A Delsarte–Yudin test of the roots of D₈ as a ground state of −r on S⁷

N = 112 classical particles lie on the unit sphere in ℝ⁸, and r is the chord between two. The energy E sums −r over all 6216 pairs, and E₀ is its minimum. The candidate is the vectors in ℝ⁸ with 2 entries ±1 and any others 0, normalized.

Bounds are rounded outwards (lower ones down, upper ones up). Unlike other decimals, differences from a bound (also as percentages) use its printed value, and shares of the slack are rounded so that they add up.

A vector that shares j nonzero positions with a given one, i of them with the opposite sign, can be chosen in C(2, j) C(j, i) C(6, 2 − j) 2^(2 − j) ways, and the inner product is (j − 2i)/2.

With t = x·y = 1 − r²/2, a pair has f(t) = −(2 − 2t)^(1/2). The zonal polynomials of S⁷ are P₁ = t, P₂ = (8t² − 1)/7, P₃ = (10t³ − 3t)/7, P₄ = (40t⁴ − 20t² + 1)/21, P₅ = (56t⁵ − 40t³ + 5t)/21, P₆ = (896t⁶ − 840t⁴ + 180t² − 5)/231, … Decimals are calculated from unrounded values, and then rounded.
t | partners n | f | P₂ | P₃ | P₄ | P₅
−1 | 1 | −2 | 1 | −1 | 1 | −1
−1/2 | 24 | −1.7320508 | 1/7 | 1/28 | −1/14 | 1/28
0 | 62 | −1.4142136 | −1/7 | 0 | 1/21 | 0
1/2 | 24 | −1 | 1/7 | −1/28 | −1/14 | −1/28
So E/N = ½ Σ n f = −77.62523. The candidate's structure factors S_k = 1 + Σ n P_k are S₁ = 0, S₂ = 0, S₃ = 0, S₄ = 32/21, S₅ = 0, S₆ = 32/33, so it's a 3-design. Any configuration's S_k are sums of squares, and for h = Σ c_k P_k,
2E/N = 112c₀ − h(1) + Σ n (f − h) + Σ_(k≥1) c_k S_k.
A bound needs h ≤ f and c₁, c₂, … ≥ 0.

Interpolating f at its own −1, −1/2, −1/2, 0, 0, 1/2, 1/2 gives Newton coefficients −2, 0.53589838, 0.082903769, 0.033744674, 0.018687605, 0.019104148, 0.023190697, and h = −1.3895465 + 0.73973412 P₁ + 0.18653985 P₂ + 0.087357587 P₃ + 0.044328298 P₄ + 0.020208823 P₅ + 0.0059788516 P₆. It proves E₀/N ≥ −77.6620, and misses the candidate by (c₄S₄ + c₆S₆)/2 ≈ 0.037.

In an ideal 5-design, the 111 partners would have Σt = −1, Σt² = 13, Σt³ = −1, Σt⁴ = 16/5, Σt⁵ = −1. Gauss quadrature puts them at the roots of 170t³ + 70t² − 37t − 7, that is at −0.6493, −0.1597, 0.3972, with weights 12.1, 58.24, 40.67. Let h touch f nearby. The divided differences of f at −2/3, −2/3, 0, 0, 1/3, 1/3 are
order 0: −1.8257419, −1.8257419, −1.4142136, −1.4142136, −1.1547005, −1.1547005
order 1: 0.54772256, 0.61729244, 0.70710678, 0.77853907, 0.8660254
order 2: 0.10435483, 0.13472151, 0.21429687, 0.262459
order 3: 0.045550014, 0.079575367, 0.14448637
order 4: 0.034025352, 0.064911003
order 5: 0.03088565
Newton's products expand as
t + 2/3 = 2/3 + P₁
(t + 2/3)² = 41/72 + (4/3) P₁ + (7/8) P₂
(t + 2/3)²t = 1/6 + (67/90) P₁ + (7/6) P₂ + (7/10) P₃
(t + 2/3)²t² = 67/720 + (2/5) P₁ + (119/144) P₂ + (14/15) P₃ + (21/40) P₄
(t + 2/3)²t²(t − 1/3) = 41/2160 + (1/8) P₁ + (133/432) P₂ + (1/2) P₃ + (21/40) P₄ + (3/8) P₅
So h = −1.389825 + 0.73824263 P₁ + 0.18207911 P₂ + 0.079084831 P₃ + 0.034078276 P₄ + 0.011582119 P₅. The slack f − h = (t + 2/3)²t²(t − 1/3)² f⁽⁶⁾(ξ)/720 is nonnegative, like every derivative of f. Hence E₀/N ≥ (112c₀ − h(1))/2 ≈ (112 × (−1.389825) − (−0.344758))/2, and
−77.6579 ≤ E₀/N ≤ −77.6252.

These bounds differ by 0.0327, which is 6.3% of the 0.518 saved over random positions. Of the slack, 3.9% comes from t = −1, 3.0% from t = −1/2, 13.4% from t = 1/2 and 79.7% from S₄. The candidate is not a ground state: numerical descent reaches a verified E/N ≤ −77.6538, which is below the candidate's E/N by 0.0286, or 87% of the gap. So −77.6579 ≤ E₀/N ≤ −77.6538.

Lower degrees give −78.9 (degree 1, contacts at −0.009), −78.02 (degree 2, contacts at −1, 0.109), −77.696 (degree 3, contacts at −0.377, 0.309) and −77.666 (degree 4, contacts at −1, −0.277, 0.361).